5 to 48 fermions held together by anharmonic springs

N identical fermions move in the three-dimensional continuum at zero total momentum, with H = Σpᵢ²/2m + Σv(rᵢⱼ) over all pairs and v(r) = r² + 0.1 r⁴. Units are ħ = m = 1. They have two spin states. Bound the bottom E of the spectrum when these hold 3 + 2, 4 + 1, 10 + 8 or 35 + 13 particles.

Bounds are rounded outwards (lower ones down, upper ones up), with each boson energy in the summary rounded up. Gaps come from the printed numbers.

Pairs. At zero total momentum H is the sum over pairs of ap² + v with a = 2/N (Hall–Post), so an even pair is above that operator's lowest even level, and an odd pair above its lowest odd one. Even pairs outnumber odd ones by at most Σ(column − row) over the Young diagram whose columns are the spin populations.
Stars. H is also half the sum, over each choice of a central particle, of the others moving independently around it in ap² + v with a = 1/(N − 1) (Lévy-Leblond). They must fill its levels by Pauli's rule. Let Fₙ be the sum of the lowest n states; labels such as 1p count the levels within a partial wave. A spin state with n particles then contributes [(N − n)Fₙ + nFₙ₋₁]/2.
Upper bounds come from determinants of oscillator orbitals, the lowest being exp(−r²/2s), filled in the order x, y, z, xx, xy, xz, yy, …. With Q quanta, their internal kinetic energy is (Q + (3/2)(N − 1))/2s, and their potential energy is a sum of Talmi integrals Iₖ, the means of v in the densities r²ᵏ exp(−r²/2s). As v is convex in r², any tangent α + λr² lies below it, and that solvable problem bounds E from the same side (envelope theory).

N = 3 + 2. At a = 2/5 the even and odd levels are at least 2.027 and 3.454. The diagram gives −2, so at least 6 of the 10 pairs are odd, and E ≥ 4 × 2.027 + 6 × 3.454 ≥ 28.83. At a = 1/4 the lowest states are at or above 1.583 (1s) and 2.688 (1p ×3), so E ≥ F₃ + 3 F₂ + F₁ = 1 × 6.959 + 3 × 4.271 + 1 × 1.583 ≥ 21.35. The determinant has Q = 3 and ⟨H⟩ = 4.5/s + (7/2)I₀ + (11/2)I₁ + I₂. At s = 0.27, I₀, I₁, … ≈ 0.91935, 1.6051, 2.3493, so ⟨H⟩ ≈ 16.67 + 14.40 and E ≤ 31.07. The tangent at r = 1.13 has α ≈ −0.1630 and λ ≈ 1.255, so E ≥ 10α + 9√(10λ) ≥ 30.25.

N = 4 + 1. At a = 2/5 the even and odd levels are at least 2.027 and 3.454. The diagram gives −5, so on average at least 7.5 of the 10 pairs are odd, and E ≥ 2.5 × 2.027 + 7.5 × 3.454 ≥ 30.97. At a = 1/4 the lowest states are at or above 1.583 (1s) and 2.688 (1p ×3), so E ≥ 0.5 F₄ + 2 F₃ + 2 F₁ = 0.5 × 9.647 + 2 × 6.959 + 2 × 1.583 ≥ 21.90. The determinant has Q = 3 and ⟨H⟩ = 4.5/s + (5/2)I₀ + (15/2)I₁. At s = 0.271, I₀, I₁, … ≈ 0.9232, 1.612, so ⟨H⟩ ≈ 16.61 + 14.40 and E ≤ 31.01. The tangent at r = 1.13 has α ≈ −0.1630 and λ ≈ 1.255, so E ≥ 10α + 9√(10λ) ≥ 30.25.

N = 10 + 8. At a = 1/9 the even and odd levels are at least 1.038 and 1.754. The diagram gives −65, so at least 109 of the 153 pairs are odd, and E ≥ 44 × 1.038 + 109 × 1.754 ≥ 236.8. At a = 1/17 the lowest states are at or above 0.748 (1s), 1.260 (1p ×3), 1.781 (1d ×5) and 1.796 (2s), so E ≥ 4 F₁₀ + 5 F₉ + 5 F₈ + 4 F₇ = 4 × 15.229 + 5 × 13.433 + 5 × 11.652 + 4 × 9.871 ≥ 225.8. The determinant has Q = 26 and ⟨H⟩ = 25.75/s + (805/32)I₀ + (1415/16)I₁ − (35/2)I₂ + (753/16)I₃ + (315/32)I₄. At s = 0.148, I₀, I₁, … ≈ 0.4769, 0.8167, 1.174, 1.549, 1.941, so ⟨H⟩ ≈ 174.0 + 155.7 and E ≤ 329.7. The tangent at r = 0.963 has α ≈ −0.08600 and λ ≈ 1.185, so E ≥ 153α + 51.5√(36λ) ≥ 323.2.

N = 35 + 13. At a = 1/24 the even and odd levels are at least 0.627 and 1.054. The diagram gives −660, so at least 894 of the 1128 pairs are odd, and E ≥ 234 × 0.627 + 894 × 1.054 ≥ 1088. At a = 1/47 the lowest states are at or above 0.445 (1s), 0.747 (1p ×3), 1.052 (1d ×5), 1.058 (2s), 1.361 (1f ×7), 1.371 (2p ×3), 1.674 (1g ×9), 1.687 (2d ×5) and 1.692 (3s), so E ≥ 6.5 F₃₅ + 17.5 F₃₄ + 17.5 F₁₃ + 6.5 F₁₂ = 6.5 × 47.837 + 17.5 × 46.145 + 17.5 × 13.087 + 6.5 × 11.726 ≥ 1423. The determinant has Q = 129 and ⟨H⟩ = 99.75/s + ⟨V⟩. At s = 0.0918, ⟨H⟩ ≈ 1087 + 983 and E ≤ 2070. The tangent at r = 0.896 has α ≈ −0.06445 and λ ≈ 1.161, so E ≥ 1128α + 199.5√(96λ) ≥ 2033.

Summary. The first bound puts every pair in the even level. The gap is between the best lower bound and the upper one, relative to the trial state's kinetic energy.
N | no Pauli rule | parity | stars | envelope | upper bound | gap
3 + 2 | 20.27 | 28.83 | 21.35 | 30.25 | 31.07 | 4.9% (envelope)
4 + 1 | 20.27 | 30.97 | 21.90 | 30.25 | 31.01 | 0.24% (parity)
10 + 8 | 158.8 | 236.8 | 225.8 | 323.2 | 329.7 | 3.7% (envelope)
35 + 13 | 707 | 1088 | 1423 | 2033 | 2070 | 3.4% (envelope)
Subtracting the energy of a Gaussian state of as many bosons proves that antisymmetry costs at least 30.25 − 20.30 = 9.95 for N = 3 + 2, 30.97 − 20.30 = 10.67 for N = 4 + 1, 323.2 − 159.0 = 164.2 for N = 18 and 2033 − 708 = 1325 for N = 48.